Interstitial ordering on the honeycomb lattice, with V₁, V₂ and W

The infinite honeycomb lattice consists of the integer points (x, y) with x − y not divisible by 3, with metric R² = x² + xy + y². Each site has an occupation n = 0 or 1, and H = Σ V nᵢnⱼ + Σ W nᵢnⱼnₖ, counting each pair once, with couplings labelled by symmetry class. The particles model guest atoms in one gallery of prismatic sites, ignoring any lower symmetry of the host. W acts on every image of the triangle (1,0), (2,0), (0,1) (3 per site).

class | R² | example | pairs per site
1 | 1 | (1,0) to (0,1) | 3/2
2 | 3 | (2,0) to (0,1) | 3

Bound the least energy per site E₀ at each filling θ from 0 to 1, for (V₁, V₂, W) = (−10, 11, 4), (10, 5, −2), (−6, 2, 1), (−5, 4, −1) and (3, 2, 1).

With spatial averages θ = ⟨n⟩, P = ⟨nᵢnⱼ⟩ and T = ⟨nᵢnⱼnₖ⟩, the energy per site is E = (3/2)V₁P₁ + 3V₂P₂ + 3WT. An inequality that holds in every state of a small cluster can be averaged over all the cluster's symmetry images. That makes it a linear constraint on these moments in any configuration, periodic or not. Below, a, b, c, … are the values on a cluster's sites, in order, and brackets give the classes of their pairs. Coexisting domains of two structures attain the chord between their points (θ, E). Kanamori's method proves a chord to be E₀ by writing E minus the chord as a sum of nonnegative terms.

For (−10, 11, 4), E = −15P₁ + 33P₂ + 12T. A search of periodic cells suggests these structures, with moments (θ, P₁, P₂, T):
I: the empty lattice; (0, 0, 0, 0); E = 0
II: particles only where y ≡ 0 mod 3 (6-site √3×√3 cell); (1/3, 1/9, 0, 0); E = −5/3
III: particles only where x − y ≡ 1, 2 mod 6 (4-site cell); (1/2, 1/3, 1/6, 1/6); E = 5/2
IV: vacancies only where x ≡ 0 mod 3 (6-site √3×√3 cell); (2/3, 4/9, 1/3, 2/9); E = 7
V: vacancies only at (0,1), (2,1), with periods (2,2), (−2,4) (8-site 2×2 cell); (3/4, 1/2, 1/2, 1/4); E = 12
VI: the full lattice; (1, 1, 1, 1); E = 30

On the triangle a (1,0), b (2,0), c (0,1) [bc in class 2; abc in T], L₁ = ⟨bc(1−a)⟩ = P₂ − T ≥ 0.
On the centred triangle a (1,−1), b (1,0), c (2,0), d (0,1) [ab, bc, bd in class 1; abc, abd, bcd in T], L₂ = ⟨abcd + b(1−a)(1−c)(1−d)⟩ = θ − 3P₁ + 3T ≥ 0.
Chord I–II is exact, as E + 5θ = 3L₁ + 5L₂ + 30P₂ ≥ 0.
On (2,0), (0,1), (1,2) [all pairs in class 2], the integer N = a+b+c has ⟨N⟩ = 3θ and ⟨N²⟩ = 3θ + 6P₂, so (N−1)(N−2) ≥ 0 gives L₃ = 1 − 3θ + 3P₂ ≥ 0.
Chord II–III is exact, as E − (25θ − 10) = 3L₁ + 5L₂ + 10L₃ ≥ 0.
On (1,0), (2,0), (0,1) [ab, ac in class 1; abc in T], L₄ = ⟨a(1−b)(1−c)⟩ = θ − 2P₁ + T ≥ 0.
Chord III–IV is exact, as E − (27θ − 11) = 3L₂ + 11L₃ + 3L₄ ≥ 0.
On (2,0), (0,1) [in class 2], L₅ = ⟨(1−a)(1−b)⟩ = 1 − 2θ + P₂ ≥ 0.
Chord IV–V is exact, as E − (60θ − 33) = 3L₂ + 3L₄ + 33L₅ ≥ 0.
On (1,0), (0,1) [in class 1], L₆ = ⟨(1−a)(1−b)⟩ = 1 − 2θ + P₁ ≥ 0.
Chord V–VI is exact, as E − (72θ − 42) = 12L₄ + 33L₅ + 9L₆ ≥ 0.

So at chemical potential μ the ground state has θ = 1/3 for −5 < μ < 25, θ = 1/2 for 25 < μ < 27, θ = 2/3 for 27 < μ < 60 and θ = 3/4 for 60 < μ < 72. A linear program at fixed θ also bounds E₀, starting from the range that the one-site moment leaves each term alone (Fréchet's inequalities). The table gives its bound at the θ of II, III, IV and V as larger clusters are admitted, and the worst gap there, relative to the 41/9 by which IV beats a random arrangement with the same θ, which has E = 104/9.

θ | 1/3 | 1/2 | 2/3 | 3/4 | gap
each term alone (Fréchet) | −5 | −15/2 | 1 | 33/4 | 220%
plus L on ≤ 3 sites | −5/2 | 7/4 | 6 | 12 | 22%
plus L on ≤ 4 sites | −5/3 | 5/2 | 7 | 12 | 0

For (10, 5, −2), E = 15P₁ + 15P₂ − 6T. The candidates are:
I: θ = 0, E = 0
VII: particles only at (0,1), (2,1), with periods (2,2), (−2,4) (8-site 2×2 cell); (1/4, 0, 0, 0); E = 0
VIII: particles only where x + y ≡ 0 mod 2 (4-site cell); (1/2, 1/6, 1/6, 0); E = 5
IV: θ = 2/3, E = 31/3
V: θ = 3/4, E = 27/2
VI: θ = 1, E = 24

Chord I–VII is exact, as E = 6L₁ + 15P₁ + 9P₂ ≥ 0.
On the centred triangle a (1,−1), b (1,0), c (2,0), d (0,1) [ab, bc, bd in class 1; ac, ad, cd in 2; abc, abd, bcd in T], L₇ = ⟨acd(1−b) + (1−a)(1−b)(1−c)(1−d)⟩ = 1 − 4θ + 3P₁ + 3P₂ − 3T ≥ 0.
Chord VII–VIII is exact, as E − (20θ − 5) = 5L₇ + 9T ≥ 0.
On (1,0), (2,0), (0,1) [ab, ac in 1; bc in 2; abc in T], L₈ = ⟨(1−a)(1−b)(1−c)⟩ = 1 − 3θ + 2P₁ + P₂ − T ≥ 0.
Chord VIII–IV is exact, as E − (32θ − 11) = L₂ + 2L₃ + 9L₈ ≥ 0.
Chord IV–V is exact, as E − (38θ − 15) = L₂ + 6L₅ + 9L₈ ≥ 0.
Chord V–VI is exact, as E − (42θ − 18) = 9L₅ + 3L₆ + 6L₈ ≥ 0.
So θ = 1/4 for 0 < μ < 20, θ = 1/2 for 20 < μ < 32, θ = 2/3 for 32 < μ < 38 and θ = 3/4 for 38 < μ < 42.

For (−6, 2, 1), E = −9P₁ + 6P₂ + 3T. The candidates are:
I: θ = 0, E = 0
III: θ = 1/2, E = −3/2
IV: θ = 2/3, E = −4/3
VI: θ = 1, E = 0

Chord I–III is exact, as E + 3θ = 6L₁ + 3L₂ ≥ 0.
Chord III–IV is exact, as E − (θ − 2) = L₃ + 6L₄ + L₇ ≥ 0.
Chord IV–VI is exact, as E − (4θ − 4) = 6L₄ + 3L₅ + L₇ ≥ 0.
So θ = 1/2 for −3 < μ < 1 and θ = 2/3 for 1 < μ < 4.

For (−5, 4, −1), E = −(15/2)P₁ + 12P₂ − 3T. The candidates are:
I: θ = 0, E = 0
II: θ = 1/3, E = −5/6
III: θ = 1/2, E = −1
VI: θ = 1, E = 3/2

Chord I–II is exact, as E + (5/2)θ = (21/2)L₁ + (5/2)L₂ + (3/2)P₂ ≥ 0.
Chord II–III is exact, as E − (−θ − 1/2) = (21/2)L₁ + (5/2)L₂ + (1/2)L₃ ≥ 0.
Chord III–VI is exact, as E − (5θ − 7/2) = (3/2)L₁ + 9L₄ + (7/2)L₇ ≥ 0.
So θ = 1/3 for −5/2 < μ < −1 and θ = 1/2 for −1 < μ < 5. At θ = 1/2 the linear program's bound, with Fréchet's inequalities always kept, drops from −1 to −5/4 without L₁. No other single L matters there.

For (3, 2, 1), E = (9/2)P₁ + 6P₂ + 3T. The candidates are:
I: θ = 0, E = 0
VII: θ = 1/4, E = 0
II: θ = 1/3, E = 1/2
VIII: θ = 1/2, E = 7/4
IX: vacancies only at (0,−1), (2,0), (0,1), (3,1), (5,1), (0,2), (1,3), (1,5), with periods (3,3), (−3,6) (18-site 3×3 cell); (5/9, 5/27, 8/27, 0); E = 47/18
X: vacancies only where 2x − 5y ≡ 1, 2, 5, 13, 16, 17 mod 24 (16-site cell); (5/8, 1/4, 5/12, 1/24); E = 15/4
V: θ = 3/4, E = 6
VI: θ = 1, E = 27/2

Chord I–VII is exact, as E = (9/2)P₁ + 6P₂ + 3T ≥ 0.
Chord VII–II is exact, as E − (6θ − 3/2) = (3/2)L₇ + (3/2)P₂ + (15/2)T ≥ 0.
Chord II–VIII is exact, as E − ((15/2)θ − 2) = (1/2)L₃ + (3/2)L₇ + (15/2)T ≥ 0.
Chord VIII–IX is exact, as E − ((31/2)θ − 6) = (5/2)L₂ + 6L₈ + (3/2)T ≥ 0.
On a (2,−2), b (3,−2), c (0,−1), d (1,−1), e (3,−1), f (−1,0), g (1,0), k (2,0), l (−1,1), m (0,1), o (2,1), p (0,2), r (1,2), add these lines, whose means follow the arrows:
  3(b + f + r) − 2(a + c + e + l + o + p) → −3θ
  −2(ad + cd + ek + ko + lm + mp) − 4(dg + gk + gm) → −24P₁
  −(ae + bd + bk + cl + df + fm + kr + mr + op) → −9P₂
  am + ck + do + dp + em + kl − (af + bc + bo + er + fp + lr) → 0, in a further class 4, with R² = 7
  2(ap + co + el) − 2(bf + br + fr) → 0, in a further class 6, with R² = 12
  4(acd + dgk + dgm + eko + gkm + lmp) + 3(abe + adg + cdg + cfl + egk + gko + glm + gmp + opr) + 2(abd + bek + cdf + flm + kor + mpr) → 63T
Over 2¹³ states the least sum is −9, so L₉ = 3 − θ − 8P₁ − 3P₂ + 21T ≥ 0.
On a cluster of 13 sites, optimized weights (not listed), checked on all 2¹³ states, give L₁₀ = 4 − 5θ − 5P₁ − P₂ + 22T ≥ 0.
Chord IX–X is not proved: E − ((82/5)θ − 1561/240) = (583/240)L₂ + (2977/480)L₈ + (9/160)L₉ + (1/30)L₁₀ ≥ 0 falls 1/240 short, at moments (7/12, 5/24, 25/72, 1/72) for which no structure was found.
Chord X–V is exact, as E − (18θ − 15/2) = 3L₂ + (3/2)L₆ + 6L₈ ≥ 0.
Chord V–VI is exact, as E − (30θ − 33/2) = 3L₄ + 6L₅ + (21/2)L₆ ≥ 0.
So θ = 1/4 for 0 < μ < 6, θ = 1/3 for 6 < μ < 15/2, θ = 1/2 for 15/2 < μ < 31/2 and θ = 3/4 for 18 < μ < 30. This leaves out the structures next to an unproved chord.

The searches whose results were kept took 1 s.